Four electrons on a sphere around a monopole

Four electrons move on a continuous sphere of radius R = 3 bohr, pierced evenly by two flux quanta (all Landau levels, no Zeeman term). In units of R and ħ²/mR², and with kinetic momenta π, H = Σ½πᵢ² + ΣV over six pairs, with V = 3/r along the chord r. E is the lowest level with S = 1, L = 1.

Bounds are rounded outwards (lower ones down, upper ones up); a tiny safety margin can shift even round values. Gaps come from the printed numbers.

Shells l = 1, 2, 3, 4, … have energies 0.5, 2.5, 5.5, 9.5, … This symmetry first occurs in the configuration (1)⁴, and has 1, 2, 6, 1, 4, 8, 2, … multiplets at kinetic energies 2, 4, 6, 7, 8, 9, 10, … So r ≤ 2 gives E ≥ 2 + 6 × 1.5 = 11.

In Legendre polynomials 1/r = ΣPₖ and r = 4/3 − (4/5)P₁ − (4/21)P₂ − (4/45)P₃ − … By exchange symmetry and angular momentum J, that state and the first of some other symmetries have these numbers of pairs.
pair | J | ⟨1/r⟩ = ⟨P₀⟩ + ⟨P₁⟩ + … | ⟨r⟩ | S = 1, L = 1 | S = 0, L = 0 | S = 0, L = 2 | S = 2, L = 2
(1)², antisymmetric | 1 | 1 − 1/4 − 1/20 = 7/10 | 54/35 | 4 | 3 | 3 | 3
(1)², symmetric | 0 | 1 − 1/2 + 1/10 = 3/5 | 12/7 | 1/3 | 4/3 | 1/3 | 0
(1)², symmetric | 2 | 1 + 1/4 + 1/100 = 63/50 | 198/175 | 5/3 | 5/3 | 8/3 | 0
(1)(2), antisymmetric | 1 | 1 − 3/10 + 1/10 − 3/35 = 5/7 | 164/105 | 0 | 0 | 0 | 3/5
(1)(2), antisymmetric | 2 | 1 + 1/15 − 1/5 − 1/35 = 88/105 | 416/315 | 0 | 0 | 0 | 1
(1)(2), antisymmetric | 3 | 1 − 2/15 − 4/35 − 1/245 = 110/147 | 3224/2205 | 0 | 0 | 0 | 7/5
For S = 1, L = 1, first order is 2 + 3 × (2.8000 + 0.2000 + 2.1000), so E ≤ 17.301. Bazley's V ≥ Π(ΠV⁻¹Π)⁻¹Π, with Π projecting on this configuration, puts 1/⟨r⟩ for ⟨1/r⟩, giving 2 + 3 × (2.5926 + 0.1944 + 1.4731) ≈ 14.780, but the untouched levels start at 4, so only that much is proved.

Projecting V + c on all products under a kinetic cut leaves the others above cut − 6c. For example 1/(V + 0.8) ≈ 0.319 − 0.153P₁ − 0.0551P₂ − 0.0278P₃ − … Against Rayleigh–Ritz there, relative to the Coulomb shift 13.7:
cut | multiplets | c | lower | upper | gap | time
6 | 3 | 0 | 6.000 | 16.484 | 77% | 20 ms
8 | 10 | 0 | 8.000 | 15.958 | 58% | 60 ms
11 | 24 | 0 | 11.000 | 15.762 | 35% | 0.098 s
16 | 72 | 0 | 15.548 | 15.678 | 0.95% | 0.38 s
21 | 159 | 0.8 | 15.582 | 15.652 | 0.51% | 2.4 s
At the last cut c = 0 would give 15.576. Altogether 15.582 ≤ E ≤ 15.652. In the trial state's main configurations, the projected (and trial) state has weight 0.793 (0.765) in (1)⁴, 0.121 (0.132) in (1)³(2), 0.063 (0.072) in (1)²(2)², 0.012 (0.016) in (1)²(2)(3) and 0.004 (0.005) in (1)(2)³, and its pairs average P₁ ≈ −0.213 (−0.215), P₂ ≈ −0.075 (−0.080) and P₃ ≈ 0.004 (0.002).

The same method encloses those other symmetries' lowest levels.
symmetry | first in | first order | lowest level | against E
S = 0, L = 0 | (1)⁴ | 2 + 3 × (2.1000 + 0.8000 + 2.1000) ≈ 17.000 | [15.391, 15.469] | 0.113 to 0.261 below
S = 0, L = 2 | (1)⁴ | 2 + 3 × (2.1000 + 0.2000 + 3.3600) ≈ 18.980 | [16.24, 16.37] | 0.588 to 0.788 above
S = 2, L = 2 | (1)³(2) | 4 + 3 × (2.1000 + 0.4286 + 0.8381 + 1.0476) ≈ 17.243 | [16.853, 16.879] | 1.201 to 1.297 above